Zero-point energy of ²⁰⁸Pb¹⁹F⁺ from local energies

The ¹Σ⁺ state of ²⁰⁸Pb¹⁹F⁺, not rotating, is modelled in cm⁻¹ on the whole line by

H = −2.479 d²/dx² + V, V = 39810y² − 400y³ + 3200y⁴, y = 1 − e⁻ˣ < 1.

Here x = 1.6(r − 1.977) for a bond length r in Å, and the reduced mass 17.408 u gives the kinetic coefficient K = 2.479. V was fitted to CCSD(T)/def2-TZVPP energies from 1.79 to 2.30 Å (rms error 2 cm⁻¹ about its unrounded minimum) and made to keep a single well outside that range; the rounded numbers define H.

Enclose the lowest eigenvalue E₀, and test the spectroscopic formulas for ²⁰⁸Pb¹⁹F⁺ against it. All claims are about this model, not about experiment.

Bounds, including any figure marked "at least", are rounded outwards (lower ones down, upper ones up). Slacks and percentages come from the printed numbers.

Expanding, V = 39810(x² − 1.01x³ + 0.6788x⁴ + …). Perturbation theory then gives levels Y₀₀ + ωₑ(v + ½) − ωₑxₑ(v + ½)², with ωₑ = 2√(2.479·39810) = 628.296077, ωₑxₑ = 2.217932 and Dunham's constant Y₀₀ = 0.077784.

A Morse curve D(y − η)² has levels (2v + 1)√(KD)(1 − η) − K(v + ½)². With D = 39820 and η = 1.8×10⁻⁵, V minus that curve is about −1.29×10⁻⁵ + 1.434y − 10y² − 400y³ + 3200y⁴, which is at least −0.041 (lowest at y = −0.036). So

E₀ ≥ √(2.479·39820)·0.999982 − 2.479/4 − 0.041 ≥ 313.52.

For A = d/dx + W(y), H = K A†A + U with U = V − KW² + K(1 − y)dW/dy, so E₀ ≥ min U. A linear W repeats the Morse comparison. A term wy² in W would cancel the −400y³ at w ≈ −0.636, and keeps U bounded below for |w| < √(3200/2.479) = 35.9. Take

W = −0.505 + 126.77y − 0.63y²,
U ≈ 313.6306 + 0.01909y − 27.55y² − 4.029y³ + 3199y⁴.

U has minima 313.5712 at y = −0.065 and 313.5714 at y = 0.066, so E₀ ≥ 313.571. That removes 34% of the Morse bound's slack. It is still 0.10 under the best upper bound below, 313.6707598. In an uncertified grid solution the discarded K⟨A†A⟩ accounts for 8.2×10⁻⁵ cm⁻¹, and the rest is the mean of U above the bound.

From above, take φ = exp(−126.29x − 126.8e⁻ˣ). Integrating by parts, 253.6⟨yⁿ⁺¹⟩ = (1.02 − n)⟨yⁿ⟩ + n⟨yⁿ⁻¹⟩, so ⟨y⟩ = 0.004022, ⟨y²⟩ = 0.003943534865, ⟨y³⟩ = 1.6481×10⁻⁵ and ⟨y⁴⟩ = 4.652197×10⁻⁵. The kinetic energy is 2.479·126.29/2, and

E₀ ≤ ⟨H⟩ ≈ 156.5364550 + 156.9921230 − 0.0065923 + 0.1488703, at most 313.670857.

The local energy Hφ/φ ≈ 313.692 + 6.287y − 47.96y² − 400y³ + 3200y⁴ has variance σ² = 0.19075. Also V ≥ 39900y² − 2, which puts E₁ above 935.9. Temple's inequality, E₀ ≥ ⟨H⟩ − σ²/(E₁ − ⟨H⟩), then lowers ⟨H⟩ by 0.19075/(935.9 − 313.670857) ≈ 0.0003066, to E₀ ≥ 313.670549.

Now multiply φ by a polynomial F(y). Any positive ψ gives Barta's bound E₀ ≥ min Hψ/ψ, which is the factorization with W = −ψ′/ψ; a linear program chooses F for it. Temple's bound uses the F of lowest energy (Ritz's). Each slack is the distance below 313.6707598, relative to the anharmonic shift |E₀ − ωₑ/2| = 0.477.

degree ≤ | Barta | slack | Temple | slack | Ritz (upper) | time
0 | 313.21 | 97% | 313.670549 | 0.044% | 313.670857 | 200 ms
2 | 313.51 | 34% | 313.67059 | 0.036% | 313.670820 | 400 ms
4 | 313.579 | 19% | 313.6707585 | 0.00027% | 313.6707601 | 500 ms
6 | 313.6688 | 0.41% | 313.6707597 | 2.1×10⁻⁵% | 313.6707598 | 700 ms
8 | 313.670691 | 0.014% | 313.6707597 | 2.1×10⁻⁵% | 313.6707598 | 1.2 s

Barta's certificate for degree ≤ 4 is F = 1 − 0.00481y + 0.014y² + 0.235y³ + 0.07y⁴. Its local energy dips to 313.5794 at y = −0.064 and 313.5799 at y = 0.060, while φ has an rms width of 0.063 in y. Sturm's theorem shows that neither F nor (H − 313.579)(Fφ)/φ has a root with y ≤ 1.

Barta's bound passes Temple's for φ alone at degree 8. For ²⁰⁸Pb¹⁹F⁺ the best enclosure is 313.6707597 ≤ E₀ ≤ 313.6707598 cm⁻¹. Hence ωₑ/2 = 314.148 is too high by at least 0.47, ωₑ/2 − ωₑxₑ/4 = 313.5936 is too low by at least 0.077 and ωₑ/2 − ωₑxₑ/4 + Y₀₀ = 313.671340 is too high by at least 0.00057.

Gaps and ratios use the printed bounds unless stated. Intermediate decimals and uncertified values are each rounded from full precision, but the tested formulas use the printed constants. The final lower bound is the table's at degree 6, and the worked certificates are lower rungs.